The saturation field of the spin-1 Heisenberg two-leg ladder with single-ion anisotropy and biquadratic exchange

Each cell n ∈ ℤ has spins aₙ and bₙ of length 1 (ħ = 1), and

H = H₀ − h Sᶻ_total, with H₀ = Σₙ [aₙ·aₙ₊₁ + bₙ·bₙ₊₁ − 0.5 [aₙ·bₙ + (aₙ·aₙ₊₁)² + (bₙ·bₙ₊₁)²] − (aᶻₙ)² − (bᶻₙ)²].

Bracket h_sat, the least h at which the polarized state is a ground state.

Bounds and percentage ranges are rounded outwards (lower ends down, upper ends up). Excesses come from the printed numbers.

The polarized state has ⟨H₀⟩ = 2 × 1 − 3 × 0.5 × 1 − 2 × 1 = −1.5 per cell. A magnon (one spin lowered by a step) of momentum k costs an eigenvalue of h + T, where the Hermitian matrix T has

T_aa = −0.5 + 2 cos k, T_bb = −0.5 + 2 cos k, T_ab = −0.5.

With u = cos k, det(h + T) = (h + 2u)(h + 2u − 1). This is (h + 1)(h + 2) at k = 0 and (h − 3)(h − 2) at k = π. Over all k, the largest root in h occurs at k = π. Below it a magnon lowers the energy, so h_sat ≥ h₁ = 3, where det(h + T) = 4(u + 1)(u + 1.5).

N magnons that change H₀ by E prove h_sat ≥ −E/N. A site named twice is lowered twice. On Bloch sums of the magnon pairs a₁a₁, a₁a₂, b₁b₁ and b₁b₂ with momentum 0, H₀ changes by [[−5, 3, 0, 0], [3, −0.5, 0, 0], [0, 0, −5, 3], [0, 0, 3, −0.5]], with lowest level at most −6.4999, so h_sat ≥ 3.2499, above h₁. Each row below limits the span from the first magnon to the last, in sites ordered a₁, b₁, a₂, …, which cramps the larger N.

N | greatest span | states | momentum | mean span | h_sat ≥ | above h₁?
2 | 48 | 98 | 0 | 1.0 | 3.4861 | yes
3 | 24 | 648 | π | 4.9 | 3.3831 | yes
4 | 12 | 860 | 0 | 3.3 | 3.5187 | yes
5 | 8 | 756 | π | 5.4 | 3.2872 | yes
6 | 6 | 432 | 0 | 4.9 | 3.0748 | yes

The four magnons favour a₁a₁b₁b₁ (20%), b₁b₁a₂a₂ (7.9%) and a₁a₁b₂b₂ (7.8%), with the rest spread over other configurations. A matrix-product state of bond dimension 16 has ⟨H₀⟩ ≤ −2.29779 and ⟨Sᶻ⟩ ≥ 1.77338 per cell, which gives h_sat ≥ (−1.5 + 2.29779)/(2 − 1.77338) ≥ 3.5203.

From above, H is the sum of the translates of

K = a₁·a₂ + b₁·b₂ − (1/4) (a₁·b₁ + a₂·b₂) − (1/2) [(aᶻ₁)² + (aᶻ₂)² + (bᶻ₁)² + (bᶻ₂)² + (a₁·a₂)² + (b₁·b₂)²] − h[(1/2) (aᶻ₁ + aᶻ₂ + bᶻ₁ + bᶻ₂)],

whose polarized state lies below all its states with 1, 2, 3 and 4 magnons beyond h ≈ 3.000, 3.841, 3.701 and 3.994 respectively (no larger number needs more than the highest of these), so h_sat ≤ 3.994. Longer runs of sites, and added terms that cancel between translates, give these upper bounds:

best cluster tried of each length | equal shares | best terms added | excess over 3.5203 | time
a₁…b₂ | 3.994 | 3.994 | 13% | 0.07 s
a₁…a₃ | 4.258 | 3.864 | 9.8% | 0.2 s
b₁…a₄ | 4.367 | 3.735 | 6.1% | 1 s

So 3.5203 ≤ h_sat ≤ 3.735, which exceeds h₁ by 17.3 to 24.5%. The lower bound comes from the matrix-product state, and the upper from the row b₁…a₄, by separate certificates that are not printed.

With coupling g on (aₙ·aₙ₊₁)² + (bₙ·bₙ₊₁)², and 2, 3 and 4 magnons kept within spans of only 32, 16 and 10 sites, which can understate or hide their binding:

g | h₁ | reached at | from 2 to 4 magnons | best upper bound on b₁…a₄
−0.25 | 3 | k = π | 3.0717 (N = 2) | 3.1740
−0.75 | 3 | k = π | 4.0736 (N = 4) | 4.3365
−1 | 3 | k = π | 4.6562 (N = 4) | 4.9461
−1.5 | 3 | k = π | 5.8488 (N = 4) | 6.1766
−2 | 3 | k = π | 7.0628 (N = 2) | 7.4148